Weighted cluster bounds for the Kondo lattice model on the anisotropic triangular lattice at n = 1

Spin-½ electrons move on an infinite two-dimensional lattice. Each site i also has a localized spin ½, labelled i′. The bond vectors, in the lattice basis, are of two types:
  α (sides): (1,0), (0,1), with t = 1
  β (one diagonal): (1,1), with t = 0.5
Each site has six bonds.

  H = −Σ_bonds t T_ij + Σ_sites J_K S_i·S_i′,

with T_ij = Σ_σ (c†_iσ c_jσ + h.c.), n_i = n_i↑ + n_i↓ and S_i the spin at i. Here J_K = −8. There is n = 1 electron per site, and e is the ground-state energy per site. How well do clusters of 2 to 5 sites, and stars, bound e from below?

Bounds are rounded outwards (lower ones down, upper ones up), and levels are rounded down unless marked “about”. Unless stated otherwise, gaps and percentages come from the printed numbers.

Single bonds. Sharing each site's terms equally among its bonds writes H as a sum of two-site operators h.
  α, 2 per cell: h = −T_12 − (4/3)(S_1·S_1′ + S_2·S_2′). With N = 0 to 4 electrons the lowest levels are 0, −4/3, −2.1977, −4/3 and 0.
  β, 1 per cell: h = −0.5 T_12 − (4/3)(S_1·S_1′ + S_2·S_2′). The levels are 0, −5/6, −1.2864, −5/6 and 0.
The minima add, so e ≥ 2 × (−2.1977) − 1.2864 = −5.6818.

Stars. Give each site its own terms and half of each of its bonds. Its neighbours then enter through a single orbital 2, with hopping ½√(Σt²).
  Σt² = 4 × 1² + 2 × 0.5², so h = −√1.125 T_12 − 8 S_1·S_1′, with lowest levels 0, −1 − 0.25√34 ≥ −2.4578, −3.1246, −1 − 0.25√34 ≥ −2.4578 and 0 for N = 0 to 4.
So e ≥ −3.1246.

Upper bounds come from trial states. Uncorrelated sites, filled at random so as to minimize just the on-site terms, have energy −2. A Fermi sea among frozen local spins (hardly any net spin) gives e ≤ −2.7312. Separate strips holding 11/15 of the bonds, in matrix-product states of bond dimension 50, give e ≤ −2.5966. A gap is the distance from a lower bound to −2.7312, relative to the energy −2 + 2.7312 = 0.7312 gained over the uncorrelated sites.

Anderson's clusters. Averaging a ground state over the lattice's symmetries keeps its energy and gives equivalent terms equal means. So if a cluster operator h has the same total coefficient, for each type of term, as one cell of H − μ Σ n_i, then e − μ = ⟨h⟩, which is at least the lowest level λ of h over all sectors of particle number and Sᶻ. Each bound has its own best μ, and a cluster's means refer to a mixture of the lowest states of h with the right density. The table gives the lower bound on e when each total is shared equally, and when the shares are optimized. Sites are named by position, so 10 is the site at (1,0).
row | sites | shape | bonds | largest sector | equal weights | optimized | gap | seconds
(a) | 00 01 11 | triangle | 2α 1β | 56 | −3.9295 | −3.7124 | 134% | 0.1
(b) | 00 01 10 11 | two triangles | 4α 1β | 346 | −3.3468 | −3.3337 | 82% | 0.3
(c) | 00 01 02 11 12 | three triangles | 5α 2β | 2252 | −3.3720 | −3.2427 | 70% | 5
With equal weights (c) loses to some smaller cluster. Optimized, (b) with 4 sites beats every equal-weight row. No row reaches the star bound.

Number the sites as listed, from 1. Row (a) has bonds α 12 23, β 13. Its optimized weights, at μ = 1.9, round to
  h = −2(T_12 + T_23)/2 − 0.5 T_13 − 8 S_2·S_2′ − (n_1 + n_3)/2 − 0.9 n_2.
With 0, 1, 2, … electrons the lowest levels are about 0.00, −3.65, −5.612, −5.612, −5.612, −5.611, −3.80. The proved minimum gives e ≥ −5.6125 + 1.9 = −3.7125. A separate certificate, not shown, has less rounded coefficients, and its own minimum over all particle numbers gives −3.7124.

Row (b) has bonds α 12 13 24 34, β 14. In its certificate, at μ = 0.71, h is the sum over rows of the coefficient times the average of the operators.
operators | equal share | mean at equal shares (uncertified) | optimized coefficient, rounded
S_i·S_i′, total −8:
  S_1·S_1′, S_4·S_4′ | 1/2 | 0.19 | −5.85
  S_2·S_2′, S_3·S_3′ | 1/2 | 0.19 | −2.15
n_i, total −0.71:
  n_1, n_4 | 1/2 | 1.08 | −0.26
  n_2, n_3 | 1/2 | 0.92 | −0.45
The terms that leave no choice add −2(T_12 + T_13 + T_24 + T_34)/4 − 0.5 T_14.
The levels are about 0.00, −2.02, −3.45, −3.91, −4.045, −4.041, −3.59, −2.52, −1.42. The proved minimum gives e ≥ −4.0448 + 0.71 = −3.3348. A separate certificate with less rounded coefficients gives −3.3337. Equal weights let ⟨n_1⟩ exceed ⟨n_2⟩ by 0.16, and the optimum brings both to about 1.00.

Reweighting (b) gains 0.0131, or 2.1% of its gap at equal weights. By the unrounded bounds of separate runs, reweighting only n_i gives 36% of that gain and only S_i·S_i′ gives under 1%.

The gap 0.6025 of (b) splits among the terms of H by the difference of their uncertified means:
term | coefficient per site | mean in the bound | in the best trial state | part of the gap
T_ij on α bonds | −2 | 0.870 | 0.585 | 0.570
T_ij on β bonds | −0.5 | 0.353 | 0.000 | 0.177
S_i·S_i′ | −8 | 0.177 | 0.195 | −0.144

Result: −3.1246 ≤ e ≤ −2.7312, a gap of 54%. The lower bound comes from the stars, as worked above.